Intensity-dependent Rabi model: which of two sectors lies lower

A doublet (σz = ±1, σ₊ = σ₋† = |↑⟩⟨↓|) couples to an untruncated oscillator a. In units of a's quantum,
H = a†a + σz + 0.4(a√(a†a) + √(a†a)a†)(σ₊ + σ₋).
E₁ is the lowest energy among the states that H connects to |0,↓⟩ (no quanta), and E₂ the same for |0,↑⟩. Enclose E₂ − E₁.

Bounds, which may include a small safety margin, are rounded outwards (lower ones down, upper ones up), and pivots are rounded down. Gaps come from the printed numbers.

First sector. a√(a†a)σ₊ annihilates |0,↓⟩, and √(a†a)a†σ₊ and √(a†a)a†σ₋ alternately generate |0,↓⟩, |1,↑⟩, |2,↓⟩, |3,↑⟩, |4,↓⟩, …. In this chain d(n) = ⟨n|H|n⟩ and β(n) = ⟨n−1|H|n⟩², counting sites from 0.
|2j,↓⟩: d(2j) = 2j − 1, β(2j) = 0.16(2j)².
|2j+1,↑⟩: d(2j+1) = (2j+1) + 1 = 2j + 2, β(2j+1) = 0.16(2j+1)².
Thus d = −1, 2, 1, 4, 3, 6, 5, 8, … and β = 0, 0.16, 0.64, 1.44, 2.56, 4, 5.76, 7.84, ….

Second sector. a√(a†a)σ₋ annihilates |0,↑⟩, and √(a†a)a†σ₋ and √(a†a)a†σ₊ alternately generate |0,↑⟩, |1,↓⟩, |2,↑⟩, |3,↓⟩, |4,↑⟩, ….
|2j,↑⟩: d(2j) = 2j + 1, β(2j) = 0.16(2j)².
|2j+1,↓⟩: d(2j+1) = (2j+1) − 1 = 2j, β(2j+1) = 0.16(2j+1)².
Thus d = 1, 0, 3, 2, 5, 4, 7, 6, … and β = 0, 0.16, 0.64, 1.44, 2.56, 4, 5.76, 7.84, ….

In the first sector, ψ = (20, −3, 1) has Σψ² = 410 and Σdψ² = −400 + 18 + 1 = −381, and the links subtract 2(60√0.16 + 3√0.64) ≥ 52.8, so ⟨H⟩ ≤ (−381 − 52.8)/410 ≤ −1.058. For any weight q > 0, a link can lower the energy by at most qψ(n)² + (β/q)ψ(n−1)², by a completed square. So H ≥ diag R, with R(n) = d(n) − q(n) − β(n+1)/q(n+1) and q(0) = 0. In the second sector, q(2j) = 0.64(2j) and q(2j+1) = 0.5(2j+1) give
R(2j) = 2j + 1 − 0.64(2j) − 0.32(2j+1) = 0.08j + 0.68,
R(2j+1) = 2j − 0.5(2j+1) − 0.25(2j+2) = 0.5j − 1.
Beyond site 4, R(n) ≥ R(5) = 0 ≥ x = −0.372, so there the pivots of H − x, eliminated inwards by p(n) = d(n) − x − β(n+1)/p(n+1), are at least q(n). From q(5) = 2.5, rounding down:
p(4): 5.372 − 4/2.5 → 3.772
p(3): 2.372 − 2.56/3.772 → 1.693
p(2): 3.372 − 1.44/1.693 → 2.521
p(1): 0.372 − 0.64/2.521 → 0.118
p(0): 1.372 − 0.16/0.118 → 0.016
All are positive, so E₂ ≥ −0.372 > −1.058 ≥ E₁.

Conversely, for E₂, ψ = (6, −20, 6, −4, 1) has Σψ² = 489 and Σdψ² = 36 + 108 + 32 + 5 = 181, and the links subtract 2(120√0.16 + 120√0.64 + 24√1.44 + 4√2.56) ≥ 358.4, so ⟨H⟩ ≤ (181 − 358.4)/489 ≤ −0.362. For E₁, q(2j) = 0.64(2j) and q(2j+1) = 0.64(2j+1) give
R(2j) = 2j − 1 − 0.64(2j) − 0.25(2j+1) = 0.22j − 1.25,
R(2j+1) = 2j + 2 − 0.64(2j+1) − 0.25(2j+2) = 0.22j + 0.86.
Beyond site 3, R(n) ≥ R(4) = −0.81 ≥ x = −1.061, and from q(4) = 2.56:
p(3): 5.061 − 2.56/2.56 → 4.061
p(2): 2.061 − 1.44/4.061 → 1.706
p(1): 3.061 − 0.64/1.706 → 2.685
p(0): 0.061 − 0.16/2.685 → 0.001
Hence 0.686 ≤ E₂ − E₁ ≤ −0.362 + 1.061 = 0.699.

With more digits, and the two gaps' sum relative to the splitting of about 0.691:
last site kept | E₁ | E₂ | both gaps/splitting | decided | time
1 | [−1.063, −1.052] | [−0.61, −0.14] | 0.70 | yes | 7 ms
2 | [−1.0622, −1.0582] | [−0.50, −0.31] | 0.28 | yes | 7 ms
4 | [−1.05958, −1.05946] | [−0.3708, −0.3634] | 0.011 | yes | 7 ms
6 | [−1.0595154, −1.0595117] | [−0.36838, −0.36774] | 9.3e-4 | yes | 8 ms
8 | [−1.05951358, −1.05951342] | [−0.368138, −0.368088] | 7.3e-5 | yes | 9 ms
So 0.691375 ≤ E₂ − E₁ ≤ 0.691426 from the last row, against 1 without the coupling. The last row's upper states have ⟨a†a⟩ ≈ 0.0323 and ⟨σz⟩ ≈ −0.956, against ⟨a†a⟩ ≈ 1.11 and ⟨σz⟩ ≈ −0.692 (uncertified).

With the couplings scaled by λ:
λ | E₂ − E₁
0.25 | [0.980, 0.981]
0.5 | [0.921, 0.922]
0.75 | [0.827, 0.828]
1 | [0.691, 0.692]